Order of two Bloch levels at Γ in a square lattice with plane group p4gm

A particle in the infinite continuum has H = −∇² + V, with

V = −0.8 C₁ + 0.4 C₂
C₁ = sin 2x sin y − sin x sin 2y
C₂ = cos 4x + cos 4y

Lengths are in units of a/2π and energies of (2πħ/a)²/2m, for a square of side a. Reciprocal vectors G = (h, j) have integer entries, and |G|² = h² + j².

At Bloch vector k = (0, 0), sector A is even under (x, y) → (x + π, −y + π), and odd under (−x + π, y + π). Sector B is odd under (−x + π, y + π) and (y + π, x + π). Bound their lowest levels, E_A and E_B, and Δ = E_B − E_A.

Bounds and percentage ranges are rounded outwards (lower limits down, upper ones up). Percentages, and bounds on Δ for this V, come from the printed numbers.

Term by term V ≥ −(0.8×2 + 0.4×2) = −2.4, and subdividing the cell proves V ≥ v = −1.97.

Sector A has symmetrized waves of kinetic energy 1, 2, 4, …, of which 15 are needed.

function | kinetic energy t | mean square
f₁ = sin y | 1 | 1/2
f₂ = sin x cos y | 2 | 1/4
f₃ = sin 2x | 4 | 1/2
f₄ = cos 2x sin y | 5 | 1/4
f₅ = cos x sin 2y | 5 | 1/4
f₆ = sin 2x cos 2y | 8 | 1/4
f₇ = sin 3y | 9 | 1/2
f₈ = sin 3x cos y | 10 | 1/4
f₉ = sin x cos 3y | 10 | 1/4
f₁₀ = cos 3x sin 2y | 13 | 1/4
f₁₁ = cos 2x sin 3y | 13 | 1/4
f₁₂ = cos 4x sin y | 17 | 1/4
f₁₃ = sin 5y | 25 | 1/2
f₁₄ = sin 5x cos y | 26 | 1/4
f₁₅ = sin x cos 5y | 26 | 1/4

C₁f₁ = −(1/2) f₂ + (1/2) f₃ − (1/2) f₆ + (1/2) f₉
C₂f₁ = −(1/2) f₇ + f₁₂ + (1/2) f₁₃
Vf₁ = 0.4 f₂ − 0.4 f₃ + 0.4 f₆ − 0.2 f₇ − 0.4 f₉ + 0.4 f₁₂ + 0.2 f₁₃
C₁f₂ = −(1/4) f₁ + (1/4) f₄ + (1/4) f₅ − (1/4) f₇ − (1/4) f₁₀ + (1/4) f₁₁
C₂f₂ = −(1/2) f₈ + (1/2) f₉ + (1/2) f₁₄ + (1/2) f₁₅
Vf₂ = 0.2 f₁ − 0.2 f₄ − 0.2 f₅ + 0.2 f₇ − 0.2 f₈ + 0.2 f₉ + 0.2 f₁₀ − 0.2 f₁₁ + 0.2 f₁₄ + 0.2 f₁₅

So f₁ has energy θ = 1, and squared couplings (after normalization) w₂ = 0.4²/2 = 0.08, w₃ = 0.4² = 0.16, w₆ = 0.4²/2 = 0.08, w₇ = 0.2² = 0.04, w₉ = 0.4²/2 = 0.08, w₁₂ = 0.4²/2 = 0.08 and w₁₃ = 0.2² = 0.04. Orthogonal to f₁ and f₂, H ≥ t + v ≥ 4 − 1.97 = 2.03. So E = 0.75 is a lower bound if the Schur complement of H − E on f₁ and f₂ is nonnegative. Each other function lowers that by at most the product of its couplings over t + v − E, which leaves 1/2 × [[a, b], [b, c]], with
a = 0.25 − 0.16/1.28 − 0.08/5.28 − 0.04/6.28 − 0.08/7.28 − 0.08/14.28 − 0.04/22.28 ≥ 0.085
c = 0.625 − 0.04/2.28 − 0.04/6.28 − 0.04/7.28 − 0.04/10.28 − 0.04/23.28 ≥ 0.589
|b| = |0.2 + 0.04/6.28 + 0.04/7.28| ≤ 0.212
As a > 0 and ac ≥ b², E_A ≥ 0.75. From above, f₁ + u f₂ has energy (1 + 0.4 u + u²)/(1 + 0.5 u²), and u = −0.37 gives E_A ≤ 0.93.

Sector B starts at t = 1, 5, 9, …, of which eleven are needed.

function | t | mean square
g₁ = cos x + cos y | 1 | 1
g₂ = cos 2x cos y + cos x cos 2y | 5 | 1/2
g₃ = cos 3x + cos 3y | 9 | 1
g₄ = sin 3x sin y − sin x sin 3y | 10 | 1/2
g₅ = cos 3x cos 2y + cos 2x cos 3y | 13 | 1/2
g₆ = cos 4x cos y + cos x cos 4y | 17 | 1/2
g₇ = cos 5x + cos 5y | 25 | 1
g₈ = cos 4x cos 3y + cos 3x cos 4y | 25 | 1/2
g₉ = cos 5x cos 2y + cos 2x cos 5y | 29 | 1/2
g₁₀ = sin 5x sin 3y − sin 3x sin 5y | 34 | 1/2
g₁₁ = sin 7x sin y − sin x sin 7y | 50 | 1/2

C₁g₁ = (1/2) g₄
C₂g₁ = (1/2) g₃ + g₆ + (1/2) g₇
Vg₁ = 0.2 g₃ − 0.4 g₄ + 0.4 g₆ + 0.2 g₇
C₁g₄ = (1/4) g₁ − (1/2) g₂ + (1/4) g₅ + (1/4) g₆ − (1/4) g₇ − (1/4) g₈ + (1/4) g₉
C₂g₄ = −(1/2) g₁₀ + (1/2) g₁₁
Vg₄ = −0.2 g₁ + 0.4 g₂ − 0.2 g₅ − 0.2 g₆ + 0.2 g₇ + 0.2 g₈ − 0.2 g₉ − 0.2 g₁₀ + 0.2 g₁₁

Here θ = 1, and w₃ = 0.2² = 0.04, w₄ = 0.4²/2 = 0.08, w₆ = 0.4²/2 = 0.08 and w₇ = 0.2² = 0.04. Keeping g₁ and g₄, with E = 0.977 below 5 − 1.97:
a = 0.023 − 0.04/6.053 − 0.08/14.053 − 0.04/22.053 ≥ 0.00888
c = 4.5115 − 0.08/2.053 − 0.02/10.053 − 0.02/14.053 − 0.06/22.053 − 0.02/26.053 − 0.02/31.053 − 0.02/47.053 ≥ 4.46456
|b| = |−0.2 + 0.04/14.053 − 0.04/22.053| ≤ 0.19897
As a > 0 and ac ≥ b², E_B ≥ 0.977. From above, g₁ + u g₄ has energy (1 − 0.4 u + 5 u²)/(1 + 0.5 u²), and u = 0.044 gives E_B ≤ 0.9912.

So far 0.047 ≤ Δ ≤ 0.2412, which already puts A lower. Now let P project on a sector's n functions of least kinetic energy, listed above or not. Ritz's upper bound ignores the rest. Schur's lower bound keeps the couplings to them, but lowers V to −1.97 among them. Aronszajn's lowers W = V + 1.97 ≥ 0 to WP(PWP)⁻¹PW, and also bounds the second level, which Temple's inequality needs.

sector | n | Ritz (upper) | Schur | Aronszajn | Temple | (upper − best lower)/splitting | time
A | 1 | 1.00 | −0.06 | −0.02 | no bound | 692% | 3 ms
A | 3 | 0.875 | 0.819 | 0.822 | 0.506 | 36% | 2 ms
A | 7 | 0.854 | 0.828 | 0.828 | 0.623 | 18% | 3 ms
A | 17 | 0.8343 | 0.8320 | 0.8320 | 0.7922 | 1.6% | 4 ms
A | 40 | 0.83220644 | 0.83220590 | 0.83220590 | 0.83217979 | 0.00037% | 7 ms
B | 1 | 1.000 | 0.974 | 0.974 | 0.881 | 18% | 3 ms
B | 3 | 0.996 | 0.976 | 0.976 | 0.946 | 14% | 3 ms
B | 7 | 0.9814 | 0.9793 | 0.9793 | 0.9708 | 1.4% | 3 ms
B | 16 | 0.9795046 | 0.9795021 | 0.9795021 | 0.9794764 | 0.0017% | 4 ms

Hence 0.14729566 ≤ Δ ≤ 0.14729870, and A is lower. Among all the levels at this k (uncertified), E_A is shared by bands 3 and 4 and E_B is band 5.

First-order perturbation theory gives Δ = 0, missing the splitting. Second order gives 1 − 0.08/1 − 0.16/3 − 0.08/7 − 0.04/8 − 0.08/9 − 0.08/16 − 0.04/24 ≈ 0.8346825 for A, which is provably too high, by about 1.7% of |Δ|. For B it gives 1 − 0.04/8 − 0.08/9 − 0.08/16 − 0.04/24 ≈ 0.9794444, which is provably too low, by 0.039% to 0.041% of |Δ|.

By Hellmann–Feynman, ⟨C⟩ is a level's slope in that term's amplitude. Every term has mean 0 in f₁ and g₁. The means in the converged states are uncertified, and the last column is proved.

term | mean in state A | in state B | Δ without the term
C₁ | 0.37 | 0.02 | [−0.000001, 0.000001]
C₂ | −0.09 | −0.06 | [0.136, 0.137]